Energy bounds for the spin-1 Ising–XX chain with bonds from the substitution A → ABB, B → AA

An infinite chain has spins Sₙ of length 1 (ħ = 1). A bond of type A adds 0.75 SᶻₙSᶻₙ₊₁ to H, and one of type B adds SˣₙSˣₙ₊₁ + SʸₙSʸₙ₊₁. The letters are those of the infinite word that A → ABB, B → AA generates. Bound the ground-state energy per site, e.

Bounds are rounded outwards (lower ones down, upper ones up). Gaps come from the printed bounds.

The word begins ABBAAAAABBABBABBABBABBAA. The letter counts transform by [[1, 2], [2, 0]], with leading eigenvalue (1 + √17)/2, so A and B have frequencies (−3 + √17)/2 and (5 − √17)/2. Counting longer words in the substituted ones gives theirs likewise. Share each term equally among the windows of three spins that hold it. H is the sum of the windows' operators, so e is at least the mean of their lowest levels.

bonds | frequency | operator | lowest level
AA | (−11 + 3√17)/4 | 0.375 Sᶻ₁Sᶻ₂ + 0.375 Sᶻ₂Sᶻ₃ | −0.75
AB | (5 − √17)/4 | 0.375 Sᶻ₁Sᶻ₂ + 0.5 (Sˣ₂Sˣ₃ + Sʸ₂Sʸ₃) | −√41/8 ≈ −0.8004
BA | (5 − √17)/4 | 0.5 (Sˣ₁Sˣ₂ + Sʸ₁Sʸ₂) + 0.375 Sᶻ₂Sᶻ₃ | −√41/8 ≈ −0.8004
BB | (5 − √17)/4 | 0.5 (Sˣ₁Sˣ₂ + Sʸ₁Sʸ₂) + 0.5 (Sˣ₂Sˣ₃ + Sʸ₂Sʸ₃) | −√6/2 ≈ −1.2247

So e ≥ −0.8762.

On four spins equal shares give −0.8472. Shares may depend on the word, if they still add up along the chain. These optimized and rounded ones do better:

bonds | frequency | operator | lowest level
AAA | (−33 + 9√17)/16 | 0.75 Sᶻ₂Sᶻ₃ | −0.75
AAB | (−11 + 3√17)/16 | 0.5 Sᶻ₂Sᶻ₃ + 0.25 (Sˣ₃Sˣ₄ + Sʸ₃Sʸ₄) | −√6/4 ≈ −0.6124
ABB | (5 − √17)/4 | 0.25 Sᶻ₁Sᶻ₂ + 0.5 (Sˣ₂Sˣ₃ + Sʸ₂Sʸ₃) + 0.25 (Sˣ₃Sˣ₄ + Sʸ₃Sʸ₄) | −0.9739
BAA | (−11 + 3√17)/16 | 0.25 (Sˣ₁Sˣ₂ + Sʸ₁Sʸ₂) + 0.5 Sᶻ₂Sᶻ₃ | −√6/4 ≈ −0.6124
BAB | (31 − 7√17)/16 | 0.25 (Sˣ₁Sˣ₂ + Sʸ₁Sʸ₂) + 0.25 Sᶻ₂Sᶻ₃ + 0.25 (Sˣ₃Sˣ₄ + Sʸ₃Sʸ₄) | −0.7302
BBA | (5 − √17)/4 | 0.25 (Sˣ₁Sˣ₂ + Sʸ₁Sʸ₂) + 0.5 (Sˣ₂Sˣ₃ + Sʸ₂Sʸ₃) + 0.25 Sᶻ₃Sᶻ₄ | −0.9739

So e ≥ −0.8220.

On five spins equal shares give −0.8357. These optimized and rounded ones do better:

bonds | frequency | operator | lowest level
AAAA | (−11 + 3√17)/8 | 0.4 Sᶻ₂Sᶻ₃ + 0.35 Sᶻ₃Sᶻ₄ | −0.75
AAAB | (−11 + 3√17)/16 | 0.4 Sᶻ₂Sᶻ₃ | −0.4
AABB | (−11 + 3√17)/16 | 0.75 Sᶻ₂Sᶻ₃ + 0.75 (Sˣ₃Sˣ₄ + Sʸ₃Sʸ₄) + 0.25 (Sˣ₄Sˣ₅ + Sʸ₄Sʸ₅) | −1.53020
ABBA | (5 − √17)/4 | 0 | 0
BAAA | (−11 + 3√17)/16 | 0.35 Sᶻ₃Sᶻ₄ | −0.35
BABB | (31 − 7√17)/16 | 0.05 (Sˣ₁Sˣ₂ + Sʸ₁Sʸ₂) + 0.35 Sᶻ₂Sᶻ₃ + 0.7 (Sˣ₃Sˣ₄ + Sʸ₃Sʸ₄) + 0.25 (Sˣ₄Sˣ₅ + Sʸ₄Sʸ₅) | −1.29319
BBAA | (−11 + 3√17)/16 | 0.25 (Sˣ₁Sˣ₂ + Sʸ₁Sʸ₂) + 0.75 (Sˣ₂Sˣ₃ + Sʸ₂Sʸ₃) + 0.75 Sᶻ₃Sᶻ₄ | −1.53020
BBAB | (31 − 7√17)/16 | 0.25 (Sˣ₁Sˣ₂ + Sʸ₁Sʸ₂) + 0.7 (Sˣ₂Sˣ₃ + Sʸ₂Sʸ₃) + 0.4 Sᶻ₃Sᶻ₄ + 0.05 (Sˣ₄Sˣ₅ + Sʸ₄Sʸ₅) | −1.30796

So e ≥ −0.8021.

From above, cut the chain into blocks in symmetrized ground states, so that cut bonds average to zero. For example, open blocks have ground energies −0.750 for A, −1.414 for B, −2.250 for AAA, −2.351 for AAB, −2.684 for ABB and −2.879 for BAB. Optimized cuts give e ≤ −0.520 for blocks of up to 2 spins, −0.729 for 4, −0.731 for 6, −0.752 for 8 and −0.760 for 10. With up to six, the main blocks are BBABB (40% of the spins), AAA (34%) and BB (26%). After 7 substitutions A and B become blocks of 803 and 622 spins that tile the chain with the frequencies of A and B. On them, matrix-product states of bond dimension 16 have energies of at most −628.91 and −483.42, so the mean energy over the mean length gives e ≤ −0.7809.

In the optimized lower bounds below, each window may pass to the next any operator on their common spins, which can beat the shares printed above. A gap is the distance to −0.7809, as a fraction of |e| ≈ 0.7809.

spins | words | equal shares | gap | optimized | gap | time
3 | 4 | −0.8762 | 12% | −0.858 | 9.9% | 0.3 s
4 | 6 | −0.8472 | 8.5% | −0.792 | 1.4% | 1 s
5 | 8 | −0.8357 | 7.0% | −0.7874 | 0.83% | 13 s

Hence −0.7874 ≤ e ≤ −0.7809. The lower bound comes from the optimized windows of five spins in this table, by a separate certificate that is not printed.